Lower bounds from spin-reflection positivity for m-divinylbenzene in the Hubbard model

The molecule is C₁₀H₁₀, with the SMILES C=Cc1cccc(C=C)c1. Its 10 carbons, numbered in that order, have one π orbital each, and the 10 bonds are 1–2–…–9, 3–10 and 7–10. The Hamiltonian is H = −t Σ hᵢⱼ + U Σ nᵢ↑nᵢ↓, where hᵢⱼ = Σσ (c†ᵢσ cⱼσ + h.c.) hops along a bond. Here t = 1 and U = 1, so energies are in units of t.

E(M) is the lowest energy of this finite lattice model with 10 π electrons and Sᶻ = M, that is, with total spin at least M. We certify these energies and the spin gap.

Bounds are rounded outwards (lower ones down, upper ones up), unless marked ≈. Differences and percentages come from the printed numbers.

Atoms 1, 3, 5, 7 and 9 form one sublattice, against five in the other, and we start from half the difference, M = 0. Exchange particles and holes for the down spins, with a sign on one sublattice. A state becomes a 252×252 matrix W, indexed by the occupations a of five up electrons and b of five down holes. H acts as L(W) = TW + WT + D∘W, where T is the spinless hopping, ∘ multiplies entries, and D(a, b) = 5 − a·b. The cross term is minus a Gram matrix.

Replacing a Hermitian W by |W| can't raise that term and changes no other, so some lowest state has W₀ ⪰ 0 (Lieb). If W ≻ 0 and L(W) ⪰ eW, then E(0) tr(W₀W) = tr(W₀L(W)) ≥ e tr(W₀W). This matrix form of Barta's bound needs only 252×252 factorizations for 63,504 amplitudes. The Hückel levels are ±2.222, ±1.618, ±1.240, ±0.726 and ±0.618. W = 1 has L(W) = 2T, so the lowest five give e ≈ 2×(−6.424) = −12.848. The best determinant found gives −10.34726 and a converged Lanczos vector −10.54517. Errors below are measured from the latter, as shares of the correlation energy between the two, 0.19791.

The matrix exp(−βT) is a projected spin-density-wave state, and multiplying its entries by exp(−gD), a Gutzwiller factor, keeps it positive. With tr W² = 1 and δ = 10⁻⁷ added to the diagonal, the largest e and the Rayleigh quotient bracket E(0) (a dash is below −100):

β | g = 0 | g = 0.05 | g = 0.1 | g = 0.2 | g = 0.3
0.3 | [−11.6, −5.5] | [−11.6, −5.3] | [−11.7, −5.1] | [−11.8, −4.7] | [−11.8, −4.4]
0.5 | [−11.11, −7.7] | [−11.16, −7.5] | [−11.21, −7.3] | [−11.30, −6.9] | [−11.39, −6.5]
0.7 | [−10.86, −8.9] | [−10.90, −8.8] | [−10.95, −8.7] | [−11.04, −8.4] | [−11.14, −8.0]
1.5 | [–, −10.34] | [−32, −10.38] | [−15.1, −10.39] | [−10.66, −10.34] | [−10.75, −10.20]
3 | [–, −10.36] | [−52, −10.44] | [−28, −10.497] | [−23, −10.532] | [−22, −10.474]
10 | [–, −10.34] | [–, −10.42] | [–, −10.485] | [–, −10.527] | [–, −10.475]

The best lower bound here, at β = 1.5 and g = 0.2, errs by 58%, and the best upper bound, at β = 3 and g = 0.2, by 6.7%. The latter state's own lower bound is worse than that of W = 1. Lanczos vectors grown from W = 1 needn't be positive, so δ is tuned for their lower bounds.

steps | least eigenvalue of W | δ | E(0) ≥ | error | E(0) ≤ | error
4 | −0.06 | 0.1 | −11.40 | 432% | −8.187 | >1000%
8 | −0.01 | 0.1 | −10.77 | 114% | −10.464 | 41%
12 | −8×10⁻⁴ | 0.03 | −10.615 | 35% | −10.54463 | 0.27%
16 | −5×10⁻⁵ | 0.001 | −10.5484 | 1.6% | −10.54516 | 0.0051%

After 53 Lanczos steps, W's eigenvalues begin 0.977, 0.122, 0.111, 0.087 and 0.058, and two of the 252 are below 10⁻⁷. With δ = 10⁻⁷ it proves −10.54518 ≤ E(0) ≤ −10.54517, in 0.6 s. Other sectors go the same way.

M | size of W | free electrons | E(M) ≥ | E(M) ≤ | E(M) − E(M − 1)
0 | 252 | −12.848 | −10.5452 | −10.5451 | –
1 | 210 | −11.612 | −9.4776 | −9.4775 | [1.0675, 1.0677]
2 | 120 | −10.160 | −8.3101 | −8.3100 | [1.1674, 1.1676]
3 | 45 | −7.680 | −6.2926 | −6.2925 | [2.0174, 2.0176]
4 | 10 | −4.444 | −3.6251 | −3.6250 | [2.6674, 2.6676]
5 | 1 | 0.000 | 0.0000 | 0.0000 | [3.6250, 3.6251]

So the ground state is a singlet, and the lowest state of higher spin is 1.0675 to 1.0677 above it, against 1.236 for free electrons.